Relaxation rate of a kinetically constrained three-state chain

In equilibrium the sites of an infinite chain independently hold 0, 1 or 2, with probabilities 1/4, 1/2 and 1/4. Site i is redrawn at rate 1 in the surroundings 0·0, 0·1, 0·2, 1·1, 1·2, 2·1, 2·2 and at rate 2 in the surroundings 2·0 (the dot is site i), and is frozen otherwise. Bound the generator's gap Δ.

All bounds are rounded outwards (lower ones down, upper ones up). The percentage width comes from the printed bounds, as does the percentage after “at least”, which is rounded down.

Minus the generator is H = Σhᵢ, where hᵢ = g(1 − average over site i), and the rate g depends on the context, which is written with a dot for that site. A site with 1 on its right is always mobile, so that string can spread to free any site, and only constants are invariant.

On 2 free sites (in parentheses) between fixed ones, the slowest blocks of H are
0(00,01,02,10,11,12,20,21,22)0: [[6,−2,−1,−2,0,0,−1,0,0], [−1,5,−1,0,−2,0,0,−1,0], [−1,−2,6,0,0,−2,0,0,−1], [−1,0,0,2,0,0,−1,0,0], [0,−1,0,0,2,0,0,−1,0], [0,0,−1,0,0,2,0,0,−1], [−1,0,0,−2,0,0,9,−4,−2], [0,−1,0,0,−2,0,−2,7,−2], [0,0,−1,0,0,−2,−2,−4,9]]/4, characteristic polynomial x(x − 1)²(4x³ − 20x² + 27x − 7)², eigenvalues 0, 0.338 (×2), 1 (×2), 1.82 (×2), 2.84 (×2)
1(00,01,02,11,12,20,21,22)0: [[3,−2,−1,0,0,0,0,0], [−1,5,−1,−2,0,0,−1,0], [−1,−2,6,0,−2,0,0,−1], [0,−1,0,2,0,0,−1,0], [0,0,−1,0,2,0,0,−1], [0,0,0,0,0,6,−4,−2], [0,−1,0,−2,0,−2,7,−2], [0,0,−1,0,−2,−2,−4,9]]/4, characteristic polynomial x(4x − 3)(4x³ − 17x² + 21x − 7)(4x³ − 20x² + 27x − 7), eigenvalues 0, 0.338, 0.538, 3/4, 1.42, …

A short certificate, checked exactly, is M = 0.57{h₁,h₂} + 0.43{h₂,h₃} + {h₁,h₃} + ΣᵢΣ_P aᵢ(P) g(P) Pᵢ ≥ 0, where h = Σg(P) P, with one projector P for each context:
context | g | a₁, a₂, a₃ | g − Σa
0·0 | 1 | −0.2, 0.7, 0.28 | 0.22
0·1 | 1 | 0.35, 0.2, 0.23 | 0.22
0·2 | 1 | 0.3, 0.25, 0.23 | 0.22
1·1 | 1 | 0.35, 0.45, −0.02 | 0.22
1·2 | 1 | 0.4, 0.4, −0.02 | 0.22
2·0 | 2 | −0.1, 1.2, 0.68 | 0.22
2·1 | 1 | 0.4, 0.25, 0.13 | 0.22
2·2 | 1 | 0.4, 0.2, 0.18 | 0.22
The anticommutators have total weight 1 at each distance up to 2, as in H², and farther terms commute and have products ≥ 0. So the translates of M add up to at most H² − 0.22H, and Δ ≥ 0.22.

Upper bounds. A test function Σₓe^(ikx)uₓ gives Δ ≤ f/S, its Dirichlet form over its variance, per site. Below, [w] is 1 where the string w occurs and 0 elsewhere. For u = [10] at k = π, f sums probability × rate × |change|² over one direction of each move that contributes: 0(1→0)0 1/32 × 1/4 × 1; 0(2→1)0 1/64 × 1/2 × 1; 1(1→0)1 1/8 × 1/4 × 1; 1(1→0)2 1/16 × 1/4 × 1; 1(2→0)1 1/16 × 1/4 × 1; 1(2→0)2 1/32 × 1/4 × 1; 2(1→0)0 1/32 × 1/2 × 1; 2(2→1)0 1/64 × 1 × 1. S is the Fourier sum of the covariances at all distances. The best few distinct bounds from each length of string, with k the best multiple of π/2 or π/3 for each u:
u | mean | covariance at distance 0, 1, … | k | S | f | Δ ≤
[0] | 1/4 | 3/16 | 0 | 3/16 | 45/256 | 15/16
[10] | 1/8 | 7/64, −1/64 | π | 9/64 | 15/128 | 5/6
[11] | 1/4 | 3/16, 1/16 | 0 | 5/16 | 11/32 | 11/10
[100] | 1/32 | 31/1024, −1/1024, −1/1024 | π | 31/1024 | 17/512 | 34/31
[110] | 1/16 | 15/256, −1/256, −1/256 | π | 15/256 | 15/256 | 1
Optimizing u on 1, 2, 3, 4, 5 sites (2, 6, 18, 54, 162 parameters, 0.1 s) gives Δ ≤ 15/16, 0.773, 0.567, 0.5386, 0.5382 at k = 0, π, π, π, π.

Lower bounds. Let εₘ be the least nonzero level of m consecutive terms with the worst fixed boundary. Terms more than 1 apart commute, so their products are ≥ 0, and ‖h‖ ≤ 2. Squaring the block and adding its translates, as Knabe did, then gives Δ ≥ (mεₘ − 2)/(m − 1), which no length below makes positive. More flexibly, a semidefinite program makes Σᵢⱼhᵢhⱼ/(m − |i − j|) − γΣhᵢ/m + Y⊗1 − 1⊗Y ≥ 0 on the block, where Y acts on the excited states of m − 1 terms, within each class of strings that they connect. Over all translates Y cancels and only distant products are missing, so H² ≥ γH and Δ ≥ γ.
m | largest matrix | εₘ ≥ | that boundary | unknowns in Y | γ | seconds
2 | 9 | 0.3382 | 0…0 | 24 | fails (≈ −0.021) | 0.03
3 | 27 | 0.1731 | 1…0 | 316 | 0.447 | 0.1
4 | 81 | 0.1912 | 1…0 | 3159 | 0.5370 | 10
5 | 243 | 0.1919 | 1…0 | – | not run | 0.3

What mattered at m = 3. Each version of that inequality is limited by a worst block state (uncertified), whose products at distance 0, 1, … add up to about the best γ, in units of its energy. With Y = 0 it has 25, 50, 25% of its energy on successive terms, whereas Y forces equal shares.
version | % of its energy in the leading contexts | products by distance | γ
Y = 0 | 2·0: 33, 0·0: 31, 1·1: 22, 1·2: 7, the rest: 7 | 1.335, −1.748, 0.065 | none
no products beyond distance 1 | 1·1: 22, 0·0: 19, 2·0: 17, 0·1: 14, the rest: 28 | 1.175, −0.954 | 0.221
full | 1·1: 29, 1·2: 17, 0·1: 17, 0·0: 12, the rest: 25 | 1.101, −0.774, 0.121 | 0.447

So 0.5370 ≤ Δ ≤ 0.5382, a width of 0.22% of the upper bound. The level ε₅ ≤ 0.1920, with ≈0, 1, 32, 47, 20% of its energy on successive terms, lies at least 64% below Δ: the ends put it inside the bulk gap.